Rydberg blockade on a 22-site patch of the Lieb lattice, at detuning Δ = 0

22 atoms sit on a square grid of spacing 1 (dots are empty):
  .  .  .  .  .  .  1
  .  .  2  3  4  5  6
  .  .  7  .  8  .  .
  9 10 11 12 13 14  .
  .  . 15  . 16  .  .
  .  . 17 18 19 20 21
  .  .  .  .  .  . 22
A radius of 1.6 blockades 39 pairs. No such pair may be doubly excited. In units of half the Rabi frequency, H = −Σ σˣᵢ − Δk on the allowed configurations, where k counts excited atoms and Δ = 0. Bound the lowest energy E₀.

Bounds, including those on Hψ/ψ, ⟨k⟩ and the cliques' levels, are rounded outwards (lower ones down, upper ones up). Widths come from the printed bounds.

Keeping the blockade only inside the cliques {1,5,6}, {2,3,7}, {4}, {8,13,14}, {9,10}, {11,12,15}, {16,18,19}, {17}, {20,21,22} enlarges the space, which can only lower the energy. Each clique is then a superatom whose drive grows as √size, with lowest level −√3 > −1.733, −√2 > −1.415 and −√1 = −1, so E₀ ≥ −6×1.733 − 1.415 − 2×1 = −13.813.

Off-diagonal elements are ≤ 0, so E₀ ≥ min Hψ/ψ for any ψ > 0 (Barta). The N(k) configurations with k excitations leave at most F(k) atoms free to be excited. Take ψ = 0.63ᵏ. Then Hψ/ψ (last column) is lowest for an excited set that leaves the most free:
k | N | such a set | its free atoms | F | −k/0.63 − 0.63F ≥
0 | 1 | {} | {1…22} | 22 | −13.86
1 | 22 | {9} | {1…8,11…22} | 20 | −14.19
2 | 192 | {1,9} | {2,3,4,7,8,11…22} | 17 | −13.89
3 | 866 | {1,2,4} | {9…22} | 14 | −13.59
4 | 2198 | {1,2,4,9} | {11…22} | 12 | −13.91
5 | 3200 | {1,2,4,9,11} | {13,14,16…22} | 9 | −13.61
6 | 2605 | {1,2,4,9,11,17} | {13,14,16,19,20,21,22} | 7 | −13.94
7 | 1108 | {1,2,4,9,11,13,17} | {19,20,21,22} | 4 | −13.64
8 | 220 | {1,2,4,9,11,13,17,19} | {21,22} | 2 | −13.96
9 | 16 | {1,2,4,9,11,13,17,19,21} | {} | 0 | −14.29
So this ψ gives E₀ ≥ −14.29. From above, ψ = 0.6ᵏ weights the rows by N×0.36ᵏ ≈ 1, 7.92, 24.9, 40.4, 36.9, 19.3, 5.67, 0.868, 0.0621, 0.00162. The unrounded weights give ⟨k⟩ ≥ 3.384, so E₀ ≤ −(2/0.6)⟨k⟩ ≤ −11.28.

Now let ψ be any function of k. Barta gives E₀ ≥ −13.77 if every ratio r(k) = ψ(k+1)/ψ(k) has F(k)r(k) ≤ 13.77 − k/r(k−1). Rounding each down:
  r(0) = 13.77/22 → 0.6259
  r(1) = (13.77 − 1/0.6259)/20 → 0.6086
  r(2) = (13.77 − 2/0.6086)/17 → 0.6166
  r(3) = (13.77 − 3/0.6166)/14 → 0.636
  r(4) = (13.77 − 4/0.636)/12 → 0.6233
  r(5) = (13.77 − 5/0.6233)/9 → 0.6386
  r(6) = (13.77 − 6/0.6386)/7 → 0.6249
  r(7) = (13.77 − 7/0.6249)/4 → 0.642
  r(8) = (13.77 − 8/0.642)/2 → 0.6544
and finally 13.77 − 9/0.6544 ≈ 0.017 ≥ 0. This is a tridiagonal eigenproblem with squared off-diagonals (k+1)F(k) = 22, 40, 51, 56, 60, 54, 49, 32, 18. Rayleigh's upper bound replaces F(k) by its mean (k+1)N(k+1)/N(k), giving 22, 2²×192/22 ≈ 34.9, 3²×866/192 ≈ 40.6, 4²×2198/866 ≈ 40.6, 5²×3200/2198 ≈ 36.4, 6²×2605/3200 ≈ 29.3, 7²×1108/2605 ≈ 20.8, 8²×220/1108 ≈ 12.7, 9²×16/220 ≈ 5.89.

Or each excited atom brings its own factor:
atoms | neighbours | factor | true occupation ≈
9 | 9: {10} | 0.76 | 0.38
1, 6, 21, 22 | 1: {5,6} | 0.62 | 0.21
2, 17 | 2: {3,7} | 0.75 | 0.32
4, 19 | 4: {3,5,8} | 0.75 | 0.29
14 | 14: {8,13,16} | 0.65 | 0.26
3, 18 | 3: {2,4,7,8} | 0.47 | 0.07
5, 20 | 5: {1,4,6,8} | 0.47 | 0.06
10 | 10: {7,9,11,15} | 0.65 | 0.09
11 | 11: {7,10,12,15} | 0.6 | 0.19
13 | 13: {8,12,14,16} | 0.6 | 0.13
7, 15 | 7: {2,3,10,11,12} | 0.46 | 0.06
8, 16 | 8: {3,4,5,12,13,14} | 0.46 | 0.04
12 | 12: {7,8,11,13,15,16} | 0.65 | 0.12
Of the 10,428 configurations, none is worse than the first of these three:
  {1,7,8,9,15,16,21} excited, none free: −2/0.62 − 4/0.46 − 1/0.76 ≥ −13.238
  {1,4,7,9,13,15,19,21} excited, none free: −2/0.62 − 2/0.75 − 2/0.46 − 1/0.76 − 1/0.6 ≥ −13.223
  {1,2,8,9,11,16,17,21} excited, none free: −2/0.62 − 2/0.75 − 2/0.46 − 1/0.76 − 1/0.6 ≥ −13.223
So E₀ ≥ −13.238, against −14.29 with one factor.

Barta's and Rayleigh's bounds, each optimized separately, with parameters counted after symmetry and widths relative to the 11.6907 that driving provably gains:
  ψ(k), from the two tridiagonal eigenvalues (9 parameters): [−13.7693, −11.3046], 21%
  a factor per excited atom (13 parameters, 0.1 s): [−13.1497, −11.6610], 13%
  × a function of k (21 parameters, 0.1 s): [−12.6632, −11.6652], 8.5%
  × a factor per free atom (31 parameters, 0.7 s): [−11.8584, −11.6890], 1.4%
  × pair factors at distance 2 in the blockade graph (56 parameters, 3 s): [−11.7977, −11.6895], 0.93%
  eigenvector (all 10,428 configurations): [−11.6908, −11.6907]

Eigenvectors also give E₀ ≥ −10.8192 at Δ = −0.25 and −12.67 at 0.25. By concavity in Δ, the ground state's ⟨k⟩ lies between 4(11.6907 − 10.8192) = 3.486 and 4(12.67 − 11.6907) = 3.9172.